Temple's inequality by Wick ordering in three dimensions

(a) A particle in three dimensions has H = −∇² + V with V = x⁴/10 + x²y²/2 − x²z²/10 + y⁴ + 2z⁴ + x² + y² + 4z² (ħ²/2m = 1). E₀ is its lowest energy. Enclose E₀ from the mean and variance of H in a Gaussian.
(b) As in (a), with V = x⁴/10 + x²y²/2 − x²z²/10 + y⁴ + 2z⁴ + x² + 4y² + 4z².

Bounds are rounded outwards (lower ones down, upper ones up), and energy variances are rounded up. Gaps and percentages come from the rounded numbers as printed.

(a) The ground state is unchanged by every reversal of coordinates that keeps V; let E₁ be the next such level. With V₀ = 16x²/9 + 25y²/9 + 4z²,
  V − V₀ = (1/10)(x² + 5y²/2 − z²/2 − 35/9)² + (3/8)(y² − z² + 2/9)² + (8/5)(z² − 5/72)² + y²z² − 997/648
V₀'s first such excited state is the one that grows as x² times its Gaussian, at 4/3 + 5/3 + 2 + 8/3 + 8/3 = 31/3, so E₁ ≥ 31/3 − 997/648 > 87/10 = ρ. If E₁ ≥ ρ, then (H − E₀)(H − ρ) ≥ 0, so a state of mean energy η < ρ and variance σ² gives Temple's bounds η − σ²/(ρ − η) ≤ E₀ ≤ η.

If a Gaussian φ² gives x the variance α, the Wick powers :x²: = x² − α, :x³: = x³ − 3αx and :x⁴: = x⁴ − 6αx² + 3α² are orthogonal, with ⟨(:xⁿ:)²⟩ = n!αⁿ. Mixed powers are their products. In them, the constant term of Hφ/φ is η and the rest gives σ².

Take φ = e^(−x²/2 − y² − 3z²/2), with variances (1/2, 1/4, 1/6). Then
  Hφ/φ = x⁴/10 + x²y²/2 − x²z²/10 + y⁴ + 2z⁴ − 3y² − 5z² + 6
    = (1/10):x⁴: + (1/2):x²y²: − (1/10):x²z²: + :y⁴: + 2:z⁴: + (49/120):x²: − (5/4):y²: − (61/20):z²: + 49/10
  σ² = (1/10)²(3/2) + (1/2)²(1/16) + (1/10)²(1/36) + (3/32) + 2²(1/54) + (49/120)²(1/2) + (5/4)²(1/8) + (61/20)²(1/18) ≤ 0.995
with 52% of that from :z²:. So η = 49/10 and E₀ ≥ 49/10 − 0.995/(87/10 − 49/10) = 705/152 > 4.638.

Take φ = e^(−5x²/8 − 7y²/8 − 5z²/4), with variances (2/5, 2/7, 1/5). Then
  Hφ/φ = x⁴/10 + x²y²/2 − x²z²/10 + y⁴ + 2z⁴ − 9x²/16 − 33y²/16 − 9z²/4 + 11/2
    = (1/10):x⁴: + (1/2):x²y²: − (1/10):x²z²: + :y⁴: + 2:z⁴: − (559/2800):x²: − (83/560):y²: + (11/100):z²: + 23607/4900
  σ² = (1/10)²(384/625) + (1/2)²(64/1225) + (1/10)²(16/625) + (384/2401) + 2²(24/625) + (559/2800)²(8/25) + (83/560)²(8/49) + (11/100)²(2/25) ≤ 0.351
with 46% of that from :y⁴:. So η = 23607/4900 and E₀ ≥ 23607/4900 − 0.351/(87/10 − 23607/4900) > 4.727.

So 4.727 ≤ E₀ ≤ 4.818, a gap of 1.9% of the zero-point energy. Numerically (uncertified) E₀ ≈ 4.7972. On the same scale the lower bounds 4.638 and 4.727 miss it by 3.3% and 1.5%, and the upper bounds 4.900 and 4.818 by 2.1% and 0.43%.

(b) With V₀ = 16x²/9 + 49y²/9 + 4z²,
  V − V₀ = (1/10)(x² + 5y²/2 − z²/2 − 35/9)² + (3/8)(y² − z² + 2/3)² + (8/5)(z² − 5/18)² + y²z² + z² − 146/81
V₀'s first such excited state is the one that grows as x² times its Gaussian, at 4/3 + 7/3 + 2 + 8/3 + 8/3 = 11, so E₁ ≥ 11 − 146/81 > 91/10 = ρ.

Take φ = e^(−x²/2 − y² − 3z²/2), with variances (1/2, 1/4, 1/6). Then
  Hφ/φ = x⁴/10 + x²y²/2 − x²z²/10 + y⁴ + 2z⁴ − 5z² + 6
    = (1/10):x⁴: + (1/2):x²y²: − (1/10):x²z²: + :y⁴: + 2:z⁴: + (49/120):x²: + (7/4):y²: − (61/20):z²: + 113/20
  σ² = (1/10)²(3/2) + (1/2)²(1/16) + (1/10)²(1/36) + (3/32) + 2²(1/54) + (49/120)²(1/2) + (7/4)²(1/8) + (61/20)²(1/18) ≤ 1.19
with 43% of that from :z²:. So η = 113/20 and E₀ ≥ 113/20 − 1.19/(91/10 − 113/20) = 7321/1380 > 5.305.

Take φ = e^(−7x²/12 − 7y²/6 − 5z²/4), with variances (3/7, 3/14, 1/5). Then
  Hφ/φ = x⁴/10 + x²y²/2 − x²z²/10 + y⁴ + 2z⁴ − 13x²/36 − 13y²/9 − 9z²/4 + 6
    = (1/10):x⁴: + (1/2):x²y²: − (1/10):x²z²: + :y⁴: + 2:z⁴: − (53/3150):x²: + (1/18):y²: + (3/28):z²: + 6806/1225
  σ² = (1/10)²(1944/2401) + (1/2)²(81/2401) + (1/10)²(36/1225) + (243/4802) + 2²(24/625) + (53/3150)²(18/49) + (1/18)²(9/98) + (3/28)²(2/25) ≤ 0.223
with 69% of that from :z⁴:. So η = 6806/1225 and E₀ ≥ 6806/1225 − 0.223/(91/10 − 6806/1225) > 5.492.

So 5.492 ≤ E₀ ≤ 5.556, a gap of 1.2% of the zero-point energy. Numerically (uncertified) E₀ ≈ 5.5460. On the same scale the lower bounds 5.305 and 5.492 miss it by 4.3% and 0.97%, and the upper bounds 5.650 and 5.556 by 1.9% and 0.18%.